Ground-state bootstrap of an anharmonic well in a magnetic field

A spinless particle of unit mass and charge moves in ℝ², with ħ = 1, in a uniform field B = 2 across the plane. H = ½(p − A)² + V, with A = ½B(−y, x) and
  V = −0.5(x² + y²) + 0.1(x² + y²)² − x²y² + 0.25(x² + y²)³.
Bound the ground energy E₀ on both sides.

Bounds, including those on V and trial energies, are rounded outwards (lower ones down, upper ones up). Widths and growth factors come from the printed numbers.

Expanded,
  H = 0.5p_x² + 0.5p_y² − xp_y + yp_x + 0.25x⁶ + 0.75x⁴y² + 0.75x²y⁴ + 0.25y⁶ + 0.1x⁴ − 0.8x²y² + 0.1y⁴.
Means are averaged over the symmetries (x, y) → (−x, −y); y → −y with complex conjugation; (x, y) → (y, −x). The equations of motion are
  i[H, x] = p_x + y
  i[H, y] = p_y − x
  i[H, p_x] = p_y − 1.5x⁵ − 3x³y² − 1.5xy⁴ − 0.4x³ + 1.6xy²
  i[H, p_y] = −p_x − 1.5x⁴y − 3x²y³ − 1.5y⁵ + 1.6x²y − 0.4y³
and stationarity gives
  O = xp_x: ⟨p_x²⟩ + ⟨xp_y⟩ + ⟨yp_x⟩ − 1.5⟨x⁶⟩ − 3⟨x⁴y²⟩ − 1.5⟨x²y⁴⟩ − 0.4⟨x⁴⟩ + 1.6⟨x²y²⟩ = 0
  O = yp_y: ⟨p_y²⟩ − ⟨xp_y⟩ − ⟨yp_x⟩ − 1.5⟨x⁴y²⟩ − 3⟨x²y⁴⟩ − 1.5⟨y⁶⟩ + 1.6⟨x²y²⟩ − 0.4⟨y⁴⟩ = 0
No operator lowers the ground energy, so ⟨O†[H, O]⟩ ≥ 0:
  O = x − iy: −⟨xp_y⟩ + ⟨yp_x⟩ + ⟨x²⟩ + ⟨y²⟩ + 1 ≥ 0
  O = p_x + ip_y: −⟨p_x²⟩ − ⟨p_y²⟩ + 1.5⟨x⁵p_y⟩ − 1.5⟨x⁴yp_x⟩ + 3⟨x³y²p_y⟩ − 3⟨x²y³p_x⟩ + 1.5⟨xy⁴p_y⟩ − 1.5⟨y⁵p_x⟩ + 0.4⟨x³p_y⟩ + 1.6⟨x²yp_x⟩ − 1.6⟨xy²p_y⟩ − 0.4⟨y³p_x⟩ + 4.5⟨x⁴⟩ + 9⟨x²y²⟩ + 4.5⟨y⁴⟩ − 0.2⟨x²⟩ − 0.2⟨y²⟩ ≥ 0
  O = p_x − ip_y: ⟨p_x²⟩ + ⟨p_y²⟩ − 1.5⟨x⁵p_y⟩ + 1.5⟨x⁴yp_x⟩ − 3⟨x³y²p_y⟩ + 3⟨x²y³p_x⟩ − 1.5⟨xy⁴p_y⟩ + 1.5⟨y⁵p_x⟩ − 0.4⟨x³p_y⟩ − 1.6⟨x²yp_x⟩ + 1.6⟨xy²p_y⟩ + 0.4⟨y³p_x⟩ + 4.5⟨x⁴⟩ + 9⟨x²y²⟩ + 4.5⟨y⁴⟩ − 0.2⟨x²⟩ − 0.2⟨y²⟩ ≥ 0
  O = p_x − ix: −⟨p_x²⟩ + ⟨xp_y⟩ − ⟨yp_x⟩ − 1.5⟨x⁶⟩ − 3⟨x⁴y²⟩ − 1.5⟨x²y⁴⟩ + 3.35⟨x⁴⟩ + 6.1⟨x²y²⟩ + 0.75⟨y⁴⟩ + 0.6⟨x²⟩ − 0.8⟨y²⟩ + 0.5 ≥ 0
  O = p_y − iy: −⟨p_y²⟩ + ⟨xp_y⟩ − ⟨yp_x⟩ − 1.5⟨x⁴y²⟩ − 3⟨x²y⁴⟩ − 1.5⟨y⁶⟩ + 0.75⟨x⁴⟩ + 6.1⟨x²y²⟩ + 3.35⟨y⁴⟩ − 0.8⟨x²⟩ + 0.6⟨y²⟩ + 0.5 ≥ 0
Products of x and p are Weyl-ordered.

The lowest Landau level and V ≥ −0.402, which a sum of squares proves, give E₀ ≥ 0.598. With mixed moments, H equals 1 + v†Gv, where the positive pivots of G's Gaussian elimination show that it is a sum of squares:
  v = (p_y, ip_x, iy³, xy², ix²y, x³, iy, x), G = [0.5, −0.32, −0.24, 0, −0.08, 0, −0.5, −0.5; −0.32, 0.5, 0, 0.08, 0, 0.24, 0.5, 0.5; −0.24, 0, 0.25, −0.04, 0.19, −0.13, 0.05, 0.15; 0, 0.08, −0.04, 0.37, −0.01, 0.19, 0.05, −0.2; −0.08, 0, 0.19, −0.01, 0.37, −0.04, −0.2, 0.05; 0, 0.24, −0.13, 0.19, −0.04, 0.25, 0.15, 0.05; −0.5, 0.5, 0.05, 0.05, −0.2, 0.15, 0.8, 0.61; −0.5, 0.5, 0.15, −0.2, 0.05, 0.05, 0.61, 0.8], pivots ≈ 0.50, 0.30, 0.055, 0.35, 0.064, 0.0067, 0.0074, 0.0029
So E₀ ≥ 1.

By themselves, squares O†O with O above weight 3 add nothing, since their leading terms can't cancel. They count in the rows that impose both ⟨O†O⟩ ≥ 0 and ⟨O†[H, O]⟩ ≥ 0. The weights are 1 for x and y and 3 for each momentum. The table has the least and greatest ⟨H⟩ that the constraints allow, for all O up to a weight, from exactly checked semidefinite duals. The width between them is relative to E₀ − min V ≈ 1.48.

constraints | free moments | lower | upper | width | seconds
squares only | 9 | 1.007 | none | — | 0.02
both, weight 3 | 11 | 1.007 | 1.52 | 0.35 | 0.05
both, weight 4 | 18 | 1.055 | 1.143 | 0.059 | 0.09
both, weight 5 | 28 | 1.0747 | 1.0840 | 0.0063 | 0.2
both, weight 6 | 37 | 1.076228 | 1.07641 | 1.2×10⁻⁴ | 0.7
both, weight 7 | 52 | 1.07628037 | 1.07628061 | 1.6×10⁻⁷ | 1

A trial state with 46 oscillator states a mode gives E₀ ≤ 1.07628043. With constraints left out at weight 5, each bound's distance from the opposite end of the best interval, [1.07628037, 1.07628043], grows by the factor in brackets:

restriction | lower | upper
momenta appear in no product | 1.047 (×19) | 1.46 (×50)
no O above weight 3 mixes variables | 1.045 (×20) | 1.26 (×24)
⟨O†[H, O]⟩ ≥ 0 only to weight 4, stationarity kept | 1.0747 (×1.0) | 1.117 (×5.3)
⟨O†O⟩ only to weight 4 | 1.059 (×11) | 1.134 (×7.5)

With ⟨H⟩ at most the trial state's energy, the constraints bound other means, beside uncertified values.

mean of | certified at weight 5 | an optimum with squares only
L = xp_y − yp_x | [0.0012, 0.0071] | 0.051
x² + y² | [0.6453, 0.6521] | 0.69
(x² + y²)² | [0.738, 0.750] | 0.89

The trial states (x + iy)ᵐ exp(−(x² + y²)/4v) have energies
  m = 0: 0.25/v − 0.2v² + 12v³ ≤ 1.138 at v = 0.29
  m = 1: 0.5/v − 1 − 0.6v² + 48v³ ≤ 1.713 at v = 0.24
At B = 0, weight 5 and a trial state put the ground energy in [0.7298, 0.7321], so the diamagnetic shift is in [0.34418, 0.34649]. In other fields, at weight 5:

B | E₀ | ⟨xp_y − yp_x⟩
1 | [0.8204, 0.8264] | [−0.0001, 0.0073]
3 | [1.449, 1.478] | [0.001, 0.19]
4 | [1.896, 1.928] | [0.002, 0.51]